Conserved strings in an Ising–XXZ model on a graph of five sites and seven bonds

Each site has a spin ½ with Pauli matrices X, Y, Z, and a string is a product of these. Find the lowest eigenvalue E₀, and the next, of
  (a) H = −Z₁Z₂ − Z₁Z₃ − Z₂Z₃ − Z₂Z₄ − Z₂Z₅ − Z₃Z₄ − Z₃Z₅ + X₂X₃ + Y₂Y₃
  (b) H = 3Z₁Z₂ + 3Z₁Z₃ − 2Z₂Z₃ − 2Z₂Z₄ + 3Z₂Z₅ + Z₃Z₄ + Z₃Z₅ + 3X₂X₃ + 3Y₂Y₃
  (c) H = −2Z₁Z₂ − 2Z₁Z₃ − 2Z₂Z₃ − 2Z₂Z₄ − 2Z₂Z₅ − 2Z₃Z₄ − 2Z₃Z₅ + X₂X₃ + Y₂Y₃
  (d) H = −2Z₁Z₂ − 2Z₁Z₃ − Z₂Z₃ − 2Z₂Z₄ − 2Z₂Z₅ − 2Z₃Z₄ − 2Z₃Z₅ + 3X₂X₃ + 3Y₂Y₃

Lower bounds are rounded down. Percentages come from the rounded numbers as printed.

(a) A sum Σ aP of mutually anticommuting strings squares to Σ a², so it is at least −√(Σ a²). Splitting the terms into such groups,
  X₂X₃ − Z₁Z₃ ≥ −√(1 + 1) = −√2
  Y₂Y₃ − Z₃Z₄ ≥ −√(1 + 1) = −√2
  −Z₁Z₂ − Z₂Z₃ − Z₂Z₄ − Z₂Z₅ − Z₃Z₅ ≥ −5 (term by term)
and E₀ ≥ −5 − 2√2 ≥ −7.8285.

The independent strings q₁ = Z₂Z₃, q₂ = Z₁Z₄ and q₃ = Z₁Z₅ commute with each other and with every term, so each can be set to ±1. Since Z₁Z₃ = q₁·Z₁Z₂, Z₂Z₄ = q₂·Z₁Z₂, Z₂Z₅ = q₃·Z₁Z₂, Z₃Z₄ = q₁q₂·Z₁Z₂, Z₃Z₅ = q₁q₃·Z₁Z₂, Y₂Y₃ = −q₁·X₂X₃, Z₂Z₃ = q₁,
  H = −q₁ + (−1 − q₁ − q₂ − q₃ − q₁q₂ − q₁q₃)Z₁Z₂ + (1 − q₁)X₂X₃.
Here Z₁Z₂ and X₂X₃ anticommute. In a sector their sum is traceless, and gives a square root with either sign.

Each row is a sector. Its lowest level is the constant, if any, minus the length of each vector of coefficients.
q₁ q₂ q₃ | constant | coefficients of Z₁Z₂, X₂X₃ | lowest level
+ + + | −1 | (−6, 0) | −7
+ + − | −1 | (−2, 0) | −3
+ − + | −1 | (−2, 0) | −3
+ − − | −1 | (2, 0) | −3
− + + | 1 | (0, 2) | −1
− + − | 1 | (0, 2) | −1
− − + | 1 | (0, 2) | −1
− − − | 1 | (0, 2) | −1

Each choice of the q's and of the roots' signs holds two states. So E₀ = −7, with two states. The next level is −3, and the gap is 4. The first bound was 12% too low.

(b) Grouping the terms,
  3X₂X₃ + 3Z₁Z₃ ≥ −√(9 + 9) = −3√2
  3Y₂Y₃ + 3Z₂Z₅ ≥ −√(9 + 9) = −3√2
  3Z₁Z₂ − 2Z₂Z₃ − 2Z₂Z₄ + Z₃Z₄ + Z₃Z₅ ≥ −9 (term by term)
and E₀ ≥ −9 − 6√2 ≥ −17.4853.

As before,
  H = −2q₁ + (3 + 3q₁ − 2q₂ + 3q₃ + q₁q₂ + q₁q₃)Z₁Z₂ + (3 − 3q₁)X₂X₃.

q₁ q₂ q₃ | constant | coefficients of Z₁Z₂, X₂X₃ | lowest level
+ + + | −2 | (9, 0) | −11
+ + − | −2 | (1, 0) | −3
+ − + | −2 | (11, 0) | −13
+ − − | −2 | (3, 0) | −5
− + + | 2 | (−1, 6) | 2 − √37 ≈ −4.083
− + − | 2 | (−5, 6) | 2 − √61 ≈ −5.810
− − + | 2 | (5, 6) | 2 − √61 ≈ −5.810
− − − | 2 | (1, 6) | 2 − √37 ≈ −4.083

Each choice of the q's and of the roots' signs holds two states. So E₀ = −13, with two states. The next level is −11, and the gap is 2. The first bound was 35% too low.

(c) Grouping the terms,
  X₂X₃ − 2Z₁Z₃ ≥ −√(1 + 4) = −√5
  Y₂Y₃ − 2Z₃Z₄ ≥ −√(1 + 4) = −√5
  −2Z₁Z₂ − 2Z₂Z₃ − 2Z₂Z₄ − 2Z₂Z₅ − 2Z₃Z₅ ≥ −10 (term by term)
and E₀ ≥ −10 − 2√5 ≥ −14.4722.

As before,
  H = −2q₁ + (−2 − 2q₁ − 2q₂ − 2q₃ − 2q₁q₂ − 2q₁q₃)Z₁Z₂ + (1 − q₁)X₂X₃.

q₁ q₂ q₃ | constant | coefficients of Z₁Z₂, X₂X₃ | lowest level
+ + + | −2 | (−12, 0) | −14
+ + − | −2 | (−4, 0) | −6
+ − + | −2 | (−4, 0) | −6
+ − − | −2 | (4, 0) | −6
− + + | 2 | (0, 2) | 0
− + − | 2 | (0, 2) | 0
− − + | 2 | (0, 2) | 0
− − − | 2 | (0, 2) | 0

Each choice of the q's and of the roots' signs holds two states. So E₀ = −14, with two states. The next level is −6, and the gap is 8. The first bound was 3.4% too low.

(d) Grouping the terms,
  3X₂X₃ − 2Z₁Z₃ ≥ −√(9 + 4) = −√13
  3Y₂Y₃ − 2Z₃Z₄ ≥ −√(9 + 4) = −√13
  −2Z₁Z₂ − Z₂Z₃ − 2Z₂Z₄ − 2Z₂Z₅ − 2Z₃Z₅ ≥ −9 (term by term)
and E₀ ≥ −9 − 2√13 ≥ −16.2112.

As before,
  H = −q₁ + (−2 − 2q₁ − 2q₂ − 2q₃ − 2q₁q₂ − 2q₁q₃)Z₁Z₂ + (3 − 3q₁)X₂X₃.

q₁ q₂ q₃ | constant | coefficients of Z₁Z₂, X₂X₃ | lowest level
+ + + | −1 | (−12, 0) | −13
+ + − | −1 | (−4, 0) | −5
+ − + | −1 | (−4, 0) | −5
+ − − | −1 | (4, 0) | −5
− + + | 1 | (0, 6) | −5
− + − | 1 | (0, 6) | −5
− − + | 1 | (0, 6) | −5
− − − | 1 | (0, 6) | −5

Each choice of the q's and of the roots' signs holds two states. So E₀ = −13, with two states. The next level is −5, and the gap is 8. The first bound was 25% too low.